Order of two Bloch levels at A in a hexagonal lattice with space group P6̄m2

A particle in the infinite continuum has H = −∇² + V, with

V = −0.3 C₁ − 0.4 C₂ − 0.5 C₃
C₁ = cos x + cos y + cos(x − y)
C₂ = cos z
C₃ = [sin x − sin y − sin(x − y)] cos z

The coordinates are the phases bᵢ·r of the cell's reciprocal basis, so ∇² = ∂x² + ∂x∂y + ∂y² + 1.5∂z², with energies in units of ħ²b₁²/2m. Reciprocal vectors G = (h, j, l) have integer entries, and |G|² = h² + hj + j² + 1.5l².

At Bloch vector k = (0, 0, 1/2), sector A is even under (x, y, z) → (−x + y, y, z), and odd under (x, x − y, −z). Sector B is even under (−x + y, y, z) and (−y, −x, −z). Bound their lowest levels, E_A and E_B, and Δ = E_B − E_A.

Bounds are rounded outwards (lower ones down, upper ones up), and each term in a sum's upper bound is rounded up. Percentages and bounds on Δ come from the printed numbers.

Term by term V ≥ −(0.3×3 + 0.4×1 + 0.5×3) = −2.8, and subdividing the cell proves V ≥ v = −1.31.

Sector A has symmetrized waves of kinetic energy 0.375, 1.375, 1.375, …, of which five are needed.

function | kinetic energy t | mean square
f₁ = sin(z/2) | 0.375 | 1/2
f₂ = [sin x − sin y − sin(x − y)] sin(z/2) | 1.375 | 3/4
f₃ = [cos x + cos y + cos(x − y)] sin(z/2) | 1.375 | 3/4
f₄ = sin(3z/2) | 3.375 | 1/2
f₅ = [sin x − sin y − sin(x − y)] sin(3z/2) | 4.375 | 3/4

C₁f₁ = f₃
C₂f₁ = −(1/2) f₁ + (1/2) f₄
C₃f₁ = −(1/2) f₂ + (1/2) f₅
Vf₁ = 0.2 f₁ + 0.25 f₂ − 0.3 f₃ − 0.2 f₄ − 0.25 f₅

So f₁ has energy θ = 0.375 + 0.2 = 0.575, and squared couplings (after normalization) w₂ = 0.25²×(3/2) = 0.09375, w₃ = 0.3²×(3/2) = 0.135, w₄ = 0.2² = 0.04 and w₅ = 0.25²×(3/2) = 0.09375. W = V − v is nonnegative with mean 1.51 in f₁, so Cauchy–Schwarz gives W ≥ |Wf₁⟩⟨Wf₁|/⟨f₁, Wf₁⟩ (Aronszajn). This rank-one term lifts the lowest level of −∇² + v from −0.935 to at least E, for any E between that and the next level, 0.065, at which Σ w/(t + v − E) ≤ 1.51²/(E + 0.935) − 1.51. At E = −0.12 the left side is 0.22875/0.185 + 0.04/2.185 + 0.09375/3.185 ≤ 1.237 + 0.019 + 0.030 = 1.286 and the right is at least 1.287, so E_A ≥ −0.12. V averages −0.1 in f₃, so f₁ + u f₃ has energy (0.575 − 0.9 u + 1.9125 u²)/(1 + 1.5 u²), and u = 0.35 gives E_A ≤ 0.42.

Sector B starts at t = 0.375, 1.375, 1.375, …, of which five are needed.

function | t | mean square
g₁ = cos(z/2) | 0.375 | 1/2
g₂ = [cos x + cos y + cos(x − y)] cos(z/2) | 1.375 | 3/4
g₃ = [sin x − sin y − sin(x − y)] cos(z/2) | 1.375 | 3/4
g₄ = cos(3z/2) | 3.375 | 1/2
g₅ = [sin x − sin y − sin(x − y)] cos(3z/2) | 4.375 | 3/4

C₁g₁ = g₂
C₂g₁ = (1/2) g₁ + (1/2) g₄
C₃g₁ = (1/2) g₃ + (1/2) g₅
Vg₁ = −0.2 g₁ − 0.3 g₂ − 0.25 g₃ − 0.2 g₄ − 0.25 g₅

Here θ = 0.375 − 0.2 = 0.175, and w₂ = 0.3²×(3/2) = 0.135, w₃ = 0.25²×(3/2) = 0.09375, w₄ = 0.2² = 0.04 and w₅ = 0.25²×(3/2) = 0.09375. Now W has mean 1.11, and E = −0.27 lies between −0.935 and 0.065. The sum is 0.22875/0.335 + 0.04/2.335 + 0.09375/3.335 ≤ 0.683 + 0.018 + 0.029 = 0.730, against 1.11²/0.665 − 1.11 ≥ 0.742, so E_B ≥ −0.27. V averages −0.5 in g₂, so g₁ + u g₂ has energy (0.175 − 0.9 u + 1.3125 u²)/(1 + 1.5 u²), and u = 0.35 gives E_B ≤ 0.02.

So far −0.69 ≤ Δ ≤ 0.14, which leaves the order open. Now let P project on a sector's n functions of least kinetic energy, listed above or not. Ritz's upper bound ignores the rest. Schur's lower bound keeps the couplings to them, but lowers V to −1.31 among them. Aronszajn's lowers W = V + 1.31 ≥ 0 to WP(PWP)⁻¹PW, and also bounds the second level, which Temple's inequality needs.

sector | n | Ritz (upper) | Schur | Aronszajn | Temple | (upper − best lower)/splitting | time
A | 1 | 0.58 | −0.24 | −0.12 | no bound | 171% | 5 ms
A | 3 | 0.394 | 0.352 | 0.353 | 0.280 | 10% | 4 ms
A | 9 | 0.36741 | 0.36688 | 0.36689 | 0.36351 | 0.13% | 5 ms
A | 21 | 0.366992 | 0.366978 | 0.366978 | 0.366816 | 0.0034% | 5 ms
A | 49 | 0.36697980 | 0.36697979 | 0.36697979 | 0.36697964 | 2.4×10⁻⁶% | 8 ms
B | 1 | 0.18 | −0.39 | −0.27 | no bound | 110% | 5 ms
B | 3 | −0.006 | −0.062 | −0.056 | −0.187 | 12% | 5 ms
B | 9 | −0.0425 | −0.0437 | −0.0436 | −0.0510 | 0.27% | 5 ms
B | 21 | −0.043417 | −0.043439 | −0.043438 | −0.043720 | 0.0051% | 6 ms
B | 49 | −0.04343588 | −0.04343591 | −0.04343591 | −0.04343643 | 7.3×10⁻⁶% | 9 ms

Hence −0.41041571 ≤ Δ ≤ −0.41041567, and B is lower. Among all the levels at this k (uncertified), E_A is band 2 and E_B is band 1.

First-order perturbation theory gives Δ = −0.4. Second order gives 0.575 − 0.22875/1 − 0.04/3 − 0.09375/4 ≈ 0.3095 for A, which is provably too low, by about 14% of |Δ|. For B it gives 0.175 − 0.22875/1 − 0.04/3 − 0.09375/4 ≈ −0.0905, which is provably too low, by about 11% of |Δ|.

Against E_B ≈ −0.043436, at n = 9 the Ritz value, −0.042538, is 0.000898 too high and the Schur bound, −0.043621, is 0.000185 too low. The omitted part of the state has mean kinetic energy 7.3 and mean potential −0.1 (uncertified), where the bound assumes −1.31. Giving every omitted function the least of their kinetic energies, 6.375, makes the Schur bound −0.043865, which multiplies its error by 2.3. Using the floor −2.8 instead makes the Schur bound −0.043991, which multiplies its error by 3.0.